Lower bounds from spin-reflection positivity for a 12-site piece of the triangular lattice in the attractive Hubbard model

The sites, with one orbital each, lie on a triangular grid:

   1   2   3
 4   5       6   7
   8   9  10  11
        12

The 19 nearest-neighbour bonds are 1–2–3, 4–5, 6–7, 8–9–10–11, 1–4, 1–5, 2–5, 3–6, 4–8, 5–8, 5–9, 6–10, 6–11, 7–11, 9–12 and 10–12. The Hamiltonian is H = −t Σ hᵢⱼ + U Σ nᵢ↑nᵢ↓, where hᵢⱼ = Σσ (c†ᵢσ cⱼσ + h.c.) hops along a bond. Here t = 1 and U = −6, so energies are in units of t.

E(N) is the lowest energy of this finite lattice model with N electrons. We certify E(8) and its even neighbours.

Bounds are rounded outwards (lower ones down, upper ones up), unless marked ≈. Differences and percentages come from the printed numbers, and errors marked < are rounded up.

Every multiplet of 8 electrons has a state with four of each spin. Its amplitudes form a 495×495 matrix W, indexed by the up and down occupations a and b. H acts as L(W) = TW + WT + D∘W, where T is the one-body operator for four spinless fermions, ∘ multiplies entries and D(a, b) = −6a·b. So D is minus a Gram matrix.

Replacing a Hermitian W by |W| can't raise that term and changes no other, so some lowest state has W₀ ⪰ 0 (Lieb). If W ≻ 0 and L(W) ⪰ eW, then E(8) tr(W₀W) = tr(W₀L(W)) ≥ e tr(W₀W). This matrix form of Barta's bound needs only 495×495 factorizations for 245,025 amplitudes. The one-electron levels are −3.429, −2.756, −1.777, −0.911, −0.246, 0.279, 0.628, 1.117, 1.535, 1.602, 1.731 and 2.227. W = 1 has L(W) = 2T − 24, so the lowest four give e ≈ 2×(−8.873) − 24 = −41.746. The best determinant found gives −29.24590 and a converged Lanczos vector −31.12307. Errors below are measured from the latter, as shares of the correlation energy between the two, 1.87717.

The matrix exp(−βT) is a number-projected BCS state, and multiplying its entries by exp(−gD), a Gutzwiller factor, keeps it positive. With tr W² = 1 and δ = 10⁻⁷ added to the diagonal, the largest e and the Rayleigh quotient bracket E(8) (a dash is below −100):

β | g = 0 | g = 0.05 | g = 0.1 | g = 0.2 | g = 0.3
0.15 | [−35.7, −28.3] | [−36.9, −27.5] | [−37.9, −26.7] | [−39.5, −25.6] | [−40.4, −24.9]
0.3 | [−34.4, −30.0] | [−33.7, −29.5] | [−35.1, −28.7] | [−37.5, −27.0] | [−39.2, −25.7]
0.4 | [−53, −30.20] | [−32.4, −30.26] | [−33.8, −29.6] | [−36.4, −27.8] | [−38.4, −26.2]
0.7 | [–, −28.9] | [−48, −30.41] | [−32.13, −30.78] | [−34.4, −29.4] | [−36.8, −27.4]
1.5 | [–, −26.8] | [−74, −29.1] | [−43, −30.51] | [−35.8, −30.43] | [−36.0, −28.5]
3 | [–, −26.1] | [−86, −28.5] | [−64, −30.0] | [−57, −30.37] | [−55, −28.6]

The best lower bound here, at β = 0.7 and g = 0.1, errs by 54%, and the best upper bound, at the same point, by 18%. Lanczos vectors grown from W = 1 needn't be positive, so δ is tuned for their lower bounds.

steps | least eigenvalue of W | δ | E(8) ≥ | error | E(8) ≤ | error
4 | −0.01 | 0.03 | −33.29 | 115% | −30.183 | 50%
8 | −0.01 | 0.1 | −34.57 | 184% | −30.973 | 8.0%
12 | −0.002 | 0.03 | −35.11 | 212% | −31.097 | 1.4%
16 | −5×10⁻⁴ | 0.003 | −32.38 | 67% | −31.1192 | 0.21%
24 | −2×10⁻⁵ | 3×10⁻⁴ | −31.38 | 14% | −31.12300 | 0.0037%
32 | 2×10⁻⁵ | 3×10⁻⁵ | −31.183 | 3.2% | −31.12307 | <0.0006%

After 111 Lanczos steps, W's eigenvalues begin 0.602, 0.328, 0.268, 0.221 and 0.204. With δ = 10⁻⁹ it proves −31.12309 ≤ E(8) ≤ −31.12307, in 2.2 s. Other sectors go the same way.

N | size of W | free electrons | E(N) ≥ | E(N) ≤ | E(N) − E(N − 2)
2 | 12 | −6.858 | −8.8944 | −8.8943 | –
4 | 66 | −12.370 | −17.2154 | −17.2153 | [−8.3211, −8.3209]
6 | 220 | −15.924 | −24.4787 | −24.4786 | [−7.2634, −7.2632]
8 | 495 | −17.746 | −31.1231 | −31.1230 | [−6.6445, −6.6443]
10 | 792 | −18.238 | −37.2372 | −37.2371 | [−6.1142, −6.1140]
12 | 924 | −17.680 | −42.9054 | −42.9053 | [−5.6683, −5.6681]

So at N = 8 the next pair costs 0.5301 to 0.5305 more than the last, against 1.330 for free electrons.